Freezing one spin at a time: a lower bound for a C₁₂H₁₀ hydrocarbon with one square and one pentagon in the Hubbard model

The molecule is C₁₂H₁₀, with the SMILES C=CC=C1C(=C)C2=C1C=CC2=C. Its 12 carbons, numbered in that order, have one π orbital each, and the 13 bonds are 1–2–3–4–5–6, 7–8–9–10–11–12, 4–8, 5–7 and 7–11. The Hamiltonian is H = −t Σ hᵢⱼ + U Σ nᵢ↑nᵢ↓, where hᵢⱼ = Σσ (c†ᵢσ cⱼσ + h.c.) hops along a bond. Here t = 1 and U = 6, so energies are in units of t.

We bound E₀, the lowest energy of this finite lattice model with 12 π electrons, from below using only 12×12 matrices.

Bounds are rounded outwards (lower ones down, upper ones up), unless marked “about”. Gaps and percentages come from the printed numbers.

The Hückel levels are −2.547, −1.732, −1.358, −1.085, −0.503, −0.377, 0.203, 0.564, 1.049, 1.492, 1.840 and 2.455, so 12 free electrons close a shell below a gap of 0.580. Minimizing the one-body part and the interaction separately gives about −15.20. From above, the best determinant found, which breaks spin symmetry with |n↑ − n↓| up to 0.95, gives −3.863 and a Lanczos vector of spin 0 over 853,776 determinants gives E₀ ≤ −5.141, a correlation energy of 1.278.

Every multiplet has a state with six electrons of each spin. Write H = H↑ + H↓, where H↑ has the up spins' one-body terms and half of the interaction. The down electrons don't move in H↑ (a Falicov–Kimball model), so its minimum is found by freezing them on six atoms, raising those by 3, and filling the lowest six levels. H↓ has the same minimum. There are 924 patterns, and all were bounded in interval arithmetic in 0.06 s. These are the lowest eight and the highest two. A bond is cut if just one of its ends holds a frozen electron.

frozen on | equivalent patterns | bonds cut | moving electrons there | energy ≥
{1, 3, 5, 8, 10, 12} | 1 | 12 | 0.70 | −3.1460
{2, 4, 6, 7, 9, 12} | 1 | 12 | 0.70 | −3.1348
{2, 4, 6, 7, 9, 11} | 1 | 12 | 0.68 | −3.1175
{2, 4, 6, 7, 10, 12} | 1 | 12 | 0.69 | −3.1161
{1, 3, 5, 8, 10, 11} | 1 | 12 | 0.68 | −3.1058
{1, 3, 5, 8, 9, 11} | 1 | 12 | 0.67 | −3.0861
{2, 3, 5, 8, 10, 12} | 1 | 11 | 0.69 | −2.9580
{1, 4, 6, 7, 9, 12} | 1 | 11 | 0.69 | −2.9450
{1, 2, 3, 4, 8, 9} | 1 | 3 | 1.21 | −1.3451
{1, 2, 3, 4, 5, 6} | 1 | 2 | 1.16 | −1.1908

With {1, 3, 5, 8, 10, 12} frozen, the filled levels are −1.678, −0.891, −0.483, −0.462, −0.101 and 0.469, and the next is 3.032. No pattern cuts more than its 12 bonds. Before rounding, the filled levels add up to the table's first energy, so E₀ ≥ 2×(−3.1460) = −6.2920. That closes 89% of the distance from −15.20 to the upper bound and leaves 90% of the correlation energy.

Nothing yet makes the frozen and the moving electrons share one density, as the two spins do at Sᶻ = 0 in any multiplet. Adding Σ wᵢ(nᵢ↑ − nᵢ↓) to H↑ and subtracting it from H↓ leaves H unchanged, and keeps the halves mirror images. A moving electron now pays wᵢ and a frozen one −wᵢ. The table gives densities per spin and atom for the pattern above, each rounded on its own, and tuned values of w, with w₁ = 0.

atom | frozen | moving | trial state | w
1 | 1 | 0.07 | 0.50 | 0
2 | 0 | 0.87 | 0.50 | 0.04
3 | 1 | 0.12 | 0.50 | 0.03
4 | 0 | 0.87 | 0.50 | 0.07
5 | 1 | 0.15 | 0.50 | −0.02
6 | 0 | 0.93 | 0.50 | 0.02
7 | 0 | 0.89 | 0.50 | 0
8 | 1 | 0.15 | 0.50 | 0.11
9 | 0 | 0.88 | 0.50 | 0.05
10 | 1 | 0.13 | 0.50 | 0.07
11 | 0 | 0.86 | 0.50 | −0.06
12 | 1 | 0.08 | 0.50 | −0.07

lowest patterns now | bonds cut | filled levels' sum ≥ | Σw over the pattern | energy ≥
{1, 3, 5, 8, 10, 12} | 12 | −3.0188 | 0.12 | −3.1388
{1, 3, 5, 8, 10, 11} | 12 | −3.0002 | 0.13 | −3.1302
{2, 4, 6, 7, 9, 11} | 12 | −3.0031 | 0.12 | −3.1231
{2, 4, 6, 7, 10, 12} | 12 | −2.9927 | 0.13 | −3.1227
{2, 4, 6, 7, 8, 10} | 10 | −2.8116 | 0.31 | −3.1216
{2, 4, 6, 7, 9, 12} | 12 | −3.0014 | 0.11 | −3.1114

So E₀ ≥ 2×(−3.1388) = −6.2776, and the gap shrinks by 1%, to 89% of the correlation energy. For other U and electron numbers N the same steps give:

U | N | a lowest pattern at w = 0 | bonds cut | E₀ ≥ | with tuned w | E₀ ≤ (determinant)
−4 | 12 | {2, 4, 6, 7, 9, 11} | 12 | −32.018 | −31.961 | −29.589
0.5 | 12 | {2, 4, 6, 7, 9, 12} | 12 | −13.846 | −13.806 | −13.693
2 | 12 | {2, 4, 6, 7, 9, 12} | 12 | −10.720 | −10.632 | −9.250
4 | 12 | {1, 3, 5, 8, 10, 12} | 12 | −8.018 | −7.967 | −5.559
8 | 12 | {1, 3, 5, 8, 10, 12} | 12 | −5.126 | −5.115 | −2.941
16 | 12 | {1, 3, 5, 8, 10, 12} | 12 | −2.857 | −2.855 | −1.492
6 | 10 | {1, 3, 4, 6, 12} | 6 | −9.593 | −8.803 | −5.963
6 | 14 | {2, 4, 5, 7, 8, 10, 11} | 7 | 2.479 | 3.213 | 5.983